Squares of differential operators for a quartic dispersion

(a) On the line, with p = −i d/dx, let H = p⁴ − 6p² + 3x⁴. Enclose E₀, the infimum of ⟨H⟩.
(b) As in (a), with H = p⁴ − 6p² + 6x⁴.

Bounds are rounded outwards (lower ones down, upper ones up). Gaps and percentages come from the rounded numbers as printed.

(a) H is real, so take ψ real. Products are reduced by parts: ∫fψψ′ = −½∫f′ψ², ∫fψ′ψ″ = −½∫f′ψ′² and ∫fψψ″ = ∫(½f″ψ² − fψ′²).

The squares
  ‖ψ″ + 3ψ‖² = ⟨p⁴ − 6p² + 9⟩
  3‖x²ψ‖² = ⟨3x⁴⟩
add up to ⟨H + 9⟩, so E₀ ≥ −9.

Mixing xψ′ into the squares does better:
  ‖ψ″ + (43/25)x²ψ + (46/25)xψ′ + (11/5)ψ‖² = ⟨p⁴ − (34/625)px²p − (156/25)p² + (1849/625)x⁴ − (1204/625)x² + 529/125⟩
  (26/625)‖x²ψ + (11/13)xψ′ + (5/13)ψ‖² = ⟨(242/8125)px²p + (26/625)x⁴ − (46/625)x² − 12/1625⟩
  (8/325)‖xψ′ + (3/4)ψ‖² = ⟨(8/325)px²p − 3/650⟩
  (6/25)‖ψ′ + (17/6)xψ‖² = ⟨(6/25)p² + (289/150)x² − 17/25⟩
  (11/150)‖xψ‖² = ⟨(11/150)x²⟩
These add up to ⟨H + 177/50⟩, so E₀ ≥ −177/50 = −3.54.

The state e^(−x²) has ⟨p⁴⟩ = 3, ⟨p²⟩ = 1 and ⟨x⁴⟩ = 3/16, so E₀ ≤ 3 − 6 + 9/16 = −39/16 < −2.43.

The state (1 − x²/2)e^(−3x²/4) has ⟨p⁴⟩ = 91/16, ⟨p²⟩ = 55/36 and ⟨x⁴⟩ = 11/81, so E₀ ≤ 91/16 − 55/6 + 11/27 = −1327/432 < −3.07.

So −3.54 ≤ E₀ ≤ −3.07, a gap of 8.3% of the height above the least value of H's Weyl symbol (5.67). Numerically (uncertified) E₀ ≈ −3.335. On the same scale the lower bounds −9.00 and −3.54 miss it by 100% and 3.6%, and the upper bounds −2.43 and −3.07 by 16% and 4.7%.

(b) The squares
  ‖ψ″ + 3ψ‖² = ⟨p⁴ − 6p² + 9⟩
  6‖x²ψ‖² = ⟨6x⁴⟩
add up to ⟨H + 9⟩, so E₀ ≥ −9.

Mixing xψ′ into the squares does better:
  ‖ψ″ + (61/25)x²ψ + (11/5)xψ′ + (11/5)ψ‖² = ⟨p⁴ − (1/25)px²p − (33/5)p² + (3721/625)x⁴ − (671/125)x² + 122/25⟩
  (29/625)‖x²ψ + (20/29)xψ′ + (20/29)ψ‖² = ⟨(16/725)px²p + (29/625)x⁴ − (4/125)x²⟩
  (13/725)‖xψ′ + ψ‖² = ⟨(13/725)px²p⟩
  (3/5)‖ψ′ + 3xψ‖² = ⟨(3/5)p² + (27/5)x² − 9/5⟩
These add up to ⟨H + 77/25⟩, so E₀ ≥ −77/25 = −3.08.

The state e^(−x²) has ⟨p⁴⟩ = 3, ⟨p²⟩ = 1 and ⟨x⁴⟩ = 3/16, so E₀ ≤ 3 − 6 + 9/8 = −15/8 < −1.87.

The state (1 − x²/2)e^(−3x²/4) has ⟨p⁴⟩ = 91/16, ⟨p²⟩ = 55/36 and ⟨x⁴⟩ = 11/81, so E₀ ≤ 91/16 − 55/6 + 22/27 = −1151/432 < −2.66.

So −3.08 ≤ E₀ ≤ −2.66, a gap of 6.8% of the height above the least value of H's Weyl symbol (6.16). Numerically (uncertified) E₀ ≈ −2.845. On the same scale the lower bounds −9.00 and −3.08 miss it by 100% and 3.8%, and the upper bounds −1.87 and −2.66 by 16% and 3.0%.